Bound states of a network with nine attractive vertices and one lead

The wires are AB, AC, AG, EF, EH, FI, FJ, HK, IJ of length 1; BE, CD, CE, DG, JK of length 2. A half-infinite lead starts at E. A continuous ψ has the energy ∫ψ′² + Σαψ(vertex)², with α = −1 at B, D, E, F, G, H, I, J and K; α = 0 at A and C. Count the levels λ = −κ² below the continuum, and bound them.

Bounds on λ and κ are rounded outwards (lower ones down, upper ones up), and for the supersolution κ coth κℓ is rounded down and κ/sinh κℓ up. Percentages and factors come from the printed bounds, and are rounded up.

For given vertex values, named after the vertices, the least energy is approached with ψ linear on the wires and nearly constant on the leads:

3A² + B²/2 + 2C² + 2E² + 2F² + G²/2 + H² + I² + 3J²/2 + K²/2 − 2AB − 2AC − 2AG − BE − CD − CE − DG − 2EF − 2EH − 2FI − 2FJ − 2HK − 2IJ − JK
= (1/2)(B − 2A − E)² + (1/2)(G − 2A − D)² − (1/2)(D + 2A + C)² + (A − E)² + (5/2)(C − E/5)² + (2/5)(E − 5F/2 − 5H/2)² − (3/2)(H + 5F/3 + 2K/3)² + (I − F − J)² + (8/3)(F − 3J/4 + 5K/8)² − (J − 3K/4)² + (11/16)K².

With three negative squares, there are exactly three negative levels.

Cutting every wire at its midpoint lowers all levels, and forcing ψ = 0 at a vertex's neighbours raises the lowest. Either way, each attractive vertex is left at the centre of a star, whose κ solves one equation.

vertex | cut star | pinned star
B, G, K | κ[tanh(κ/2) + tanh(κ)] = 1, κ ≤ 0.888 | unbound: Σ1/ℓ = 3/2 ≥ 1
D | κ[2 tanh(κ)] = 1, κ ≤ 0.772 | unbound: Σ1/ℓ = 1 ≥ 1
E | κ[1 + 2 tanh(κ/2) + 2 tanh(κ)] = 1, κ ≤ 0.442 | unbound: Σ1/ℓ = 3 ≥ 1
F | κ[3 tanh(κ/2)] = 1, κ ≤ 0.84 | unbound: Σ1/ℓ = 3 ≥ 1
H, I | κ[2 tanh(κ/2)] = 1, κ ≤ 1.044 | unbound: Σ1/ℓ = 2 ≥ 1
J | κ[2 tanh(κ/2) + tanh(κ)] = 1, κ ≤ 0.745 | unbound: Σ1/ℓ = 5/2 ≥ 1

So λ₁ ≥ −1.09. No pinned star binds, though the network does.

For given vertex values, the least energy plus κ²∫ψ² is a quadratic form. Its matrix Q has the diagonal α + κ×(leads) + Σκ coth κℓ and the off-diagonals −κ/sinh κℓ. At κ = 0.82, (κ coth κℓ, κ/sinh κℓ) is (1.214, 0.897) for ℓ = 1; (0.884, 0.331) for ℓ = 2. Rounded down and applied to (6, 11, 5, 6, 19, 38, 7, 41, 50, 41, 46), Q gives

A: 3.642×6 − 0.897×(11 + 5 + 7) = 1.221
B: 1.098×11 − 0.897×6 − 0.331×19 = 0.407
C: 2.982×5 − 0.897×6 − 0.331×(6 + 19) = 1.253
D: 0.768×6 − 0.331×(5 + 7) = 0.636
E: 4.016×19 − 0.331×(11 + 5) − 0.897×(38 + 41) = 0.145
F: 2.642×38 − 0.897×(19 + 50 + 41) = 1.726
G: 1.098×7 − 0.897×6 − 0.331×6 = 0.318
H: 1.428×41 − 0.897×(19 + 46) = 0.243
I: 1.428×50 − 0.897×(38 + 41) = 0.537
J: 2.312×41 − 0.897×(38 + 50) − 0.331×46 = 0.63
K: 1.098×46 − 0.897×41 − 0.331×41 = 0.16

Such a positive vector with no negative row (a supersolution) makes Q positive semidefinite, so λ₁ ≥ −0.6724. In general Q has one negative pivot for each level below −κ². Take the pivots from A to K.

At κ = 0.811 they are 3.63, 0.865, 2.68, 0.712, 3.79, 2.42, 0.581, 1.19, 1.08, 0.540, 0.0056, and at 0.81 the negative one is K's −0.0030, so −0.6578 ≤ λ₁ ≤ −0.6561.
At κ = 0.647 they are 3.41, 0.632, 2.28, 0.440, 3.04, 2.12, −0.017, 1.73, 0.960, 0.098, 0.102, and at 0.646 the negative ones are G's −0.022 and K's −4.9, so −0.4187 ≤ λ₂ ≤ −0.4173.
At κ = 0.477 they are 3.22, 0.430, 1.88, 0.187, 2.06, 1.77, −2.00, 0.740, 0.613, −2.41, 0.0019, and at 0.476 the negative ones are G's −2.0, J's −2.4 and K's −0.0011, so −0.22753 ≤ λ₃ ≤ −0.22657.

Against those upper bounds, κ² of the deepest cut stars overstates the binding energies by at most 67%, a factor of 2.7 and a factor of 3.5, and the supersolution, with κ set just above the numerical ground state's, overstates the first by at most 2.5%.

With R the inverse of the zero-energy form's matrix, changing one α by −1/Rᵥᵥ makes that form singular, and a level passes through zero.

vertex | α | Rᵥᵥ | the count becomes
A | 0 | 26/11 | 4 for α < −11/26 ≈ −0.423
B | −1 | 201/11 | 4 for α < −212/201 ≈ −1.05
C | 0 | 5/11 | 4 for α < −11/5
D | −1 | 9 | 4 for α < −10/9 ≈ −1.11
E | −1 | 15/11 | 4 for α < −26/15 ≈ −1.73
F | −1 | −2/11 | 2 for α ≥ 9/2
G | −1 | 5/11 | 4 for α < −16/5
H | −1 | −8/11 | 2 for α ≥ 3/8 ≈ 0.375
I | −1 | −1 | 2 for α ≥ 0
J | −1 | −2/11 | 2 for α ≥ 9/2
K | −1 | 16/11 | 4 for α < −27/16 ≈ −1.69